Density-matrix conditions for a 10-site piece of the triangular lattice in the attractive Hubbard model

The sites, with one orbital each, lie on a triangular grid:

   1       2
 3   4   5   6
       7   8   9
            10

The 16 nearest-neighbour bonds are 3–4–5–6, 7–8–9–10, 1–3, 1–4, 2–5, 2–6, 4–7, 5–7, 5–8, 6–8, 6–9 and 8–10. The Hamiltonian is H = −t Σ hᵢⱼ + U Σ nᵢ↑nᵢ↓, where hᵢⱼ = Σσ (c†ᵢσ cⱼσ + h.c.) hops along a bond. Here t = −1 and U = −6, so energies are in units of |t|.

We bound E₀, the lowest energy of this finite lattice model with nine electrons and any spin, by minimizing ⟨H⟩ under conditions that every two-electron density matrix obeys. The dual solutions are verified in interval arithmetic.

Bounds are rounded outwards (lower ones down, upper ones up, after a tiny safety margin that can shift even round values). Gaps, gains and their percentages come from the printed numbers.

The one-electron levels are −2.104, −1.812, −1.317, −1 (twice), −0.567, 0.707, 1.236, 2.202 and 3.655, so nine free electrons leave an open shell, with three in the two orbitals at −1. The best determinant found gives E₀ ≤ −29.703 and a Lanczos vector of spin 1/2 over 52,920 determinants gives E₀ ≤ −30.957, a correlation energy of 1.254.

Averaged over spin rotations and the symmetry (1↔3), the one- and two-electron density matrices have 1883 distinct entries, which fix ⟨H⟩ and are tied by ⟨Σnᵢ⟩ = 9 and ⟨c†c(Σnᵢ − 9)⟩ = 0. Condition D asks for ⟨A†A⟩ ≥ 0 for every combination A of products cc, which gives blocks of 55 singlet and 45 triplet pairs. Alone, it lets all 36 electron pairs take the ground state of two electrons with the one-body terms divided by 8. That energy is at least −6.0386 for a singlet and −0.4896 for a triplet, so E₀ ≥ 36×(−6.0386) = −217.3896. This puts 3.02 electrons in one orbital.

Q does the same for c†c†, and G for c†c less a constant, with 100 charge and 100 spin operators. T1 and T2 ask for ⟨A†A + AA†⟩ ≥ 0 with A made of ccc or of c†cc, in which three-electron terms cancel. Here their terms lie on at most two sites or on one of the 28 connected triples. Symmetry splits the blocks further.

conditions | largest block | seconds | E₀ ≥ | gap/correlation energy
DQ | 46 | 3.1 | −217.108 | 14845%
DG | 82 | 4.9 | −33.183 | 178%
DQG | 82 | 5.6 | −33.149 | 175%
DQG + T1 | 124 | 7.7 | −33.067 | 168%
DQG + T2 terms within a bond | 96 | 6.3 | −33.109 | 172%
DQG + T2 terms on any two sites | 228 | 9.1 | −32.876 | 153%
DQG + T1 + T2 | 381 | 31 | −32.708 | 140%

The optima found violate the missing conditions by these lowest eigenvalues, for A with a unit vector of coefficients over distinct products of spin orbitals.

optimum | Q (singlet, triplet) | G (charge, spin) | T1 (spin ½, 3/2) | T2 (spin ½, 3/2)
D | −1.8, −1.8 | −9.8, −11 | −2.4, −2.4 | −11, −11
DQ | imposed | −3.5, −3.5 | −0.48, −0.46 | −3.5, −3.5
DG | −0.11, −0.016 | imposed | −0.11, −0.024 | −0.12, −0.073
DQG | imposed | imposed | −0.057, −0.029 | −0.090, −0.067
DQG + T1 | imposed | imposed | imposed | −0.064, −0.051

A most violated T2 operator at the DQG optimum has 1%, 72% and 27% of its weight on one, two and three sites. Of the 0.441 that T1 and T2 gain together, T1 alone brings 19% and T2 within bonds 9%. Taking one block out of DQG lowers its unrounded bound by 183.511 for G's spin block, 0.138 for D's singlets, 0.048 for G's charge block, 0.030 for Q's singlets and 0.002 for D's triplets, and by under 0.001 for Q's triplets. Some of the uncertified optimal moments compare with the symmetry-averaged trial state's as follows.

moment | DQ | DQG | all five | trial state
⟨n₁⟩ | 0.930 | 0.699 | 0.767 | 0.748
⟨n₂⟩ | 0.912 | 0.590 | 0.530 | 0.427
⟨n₄⟩ | 0.870 | 1.128 | 1.100 | 0.898
⟨n₅⟩ | 0.889 | 1.286 | 1.274 | 1.409
⟨n₆⟩ | 0.878 | 1.020 | 1.010 | 1.111
⟨n₁↑n₁↓⟩ | 3.711 | 0.310 | 0.339 | 0.318
⟨n₂↑n₂↓⟩ | 3.640 | 0.246 | 0.217 | 0.139
⟨n₄↑n₄↓⟩ | 3.460 | 0.492 | 0.468 | 0.317
⟨n₅↑n₅↓⟩ | 3.532 | 0.557 | 0.543 | 0.574
⟨n₆↑n₆↓⟩ | 3.493 | 0.433 | 0.421 | 0.423
⟨h₁₃⟩ | −0.139 | −0.515 | −0.599 | −0.611
⟨h₁₄⟩ | −0.131 | −0.618 | −0.612 | −0.551
⟨h₂₅⟩ | −0.128 | −0.693 | −0.650 | −0.668
⟨h₂₆⟩ | −0.130 | −0.592 | −0.571 | −0.624
⟨h₄₅⟩ | −0.114 | −0.573 | −0.590 | −0.612
⟨S₁·S₃⟩ | −0.008 | −0.025 | −0.029 | −0.031
⟨S₁·S₄⟩ | −0.007 | −0.024 | −0.027 | −0.019
⟨S₂·S₅⟩ | −0.007 | −0.028 | −0.029 | −0.028
⟨S₂·S₆⟩ | −0.007 | −0.026 | −0.027 | −0.025
natural occupation 4 | 1.000 | 1.441 | 1.407 | 1.331
natural occupation 5 | 0.970 | 0.957 | 1.066 | 1.054
natural occupation 6 | 0.941 | 0.596 | 0.640 | 0.623

As the electron number N varies, the first three rungs give these lower bounds.

N | best determinant | trial spin | E₀ ≤ | DQ | DG | DQG | last gap/correlation energy
5 | −16.400 | 1/2 | −17.129 | −61.382 | −18.975 | −18.970 | 253%
6 | −21.202 | 0 | −22.232 | −91.309 | −22.626 | −22.617 | 37%
7 | −23.230 | 1/2 | −24.180 | −127.240 | −26.211 | −26.199 | 213%
8 | −27.870 | 0 | −29.125 | −169.177 | −29.733 | −29.710 | 47%
9 | −29.703 | 1/2 | −30.957 | −217.108 | −33.183 | −33.149 | 175%
10 | −34.113 | 0 | −35.782 | −270.001 | −36.556 | −36.512 | 44%
11 | −35.946 | 1/2 | −37.603 | −222.950 | −39.844 | −39.782 | 132%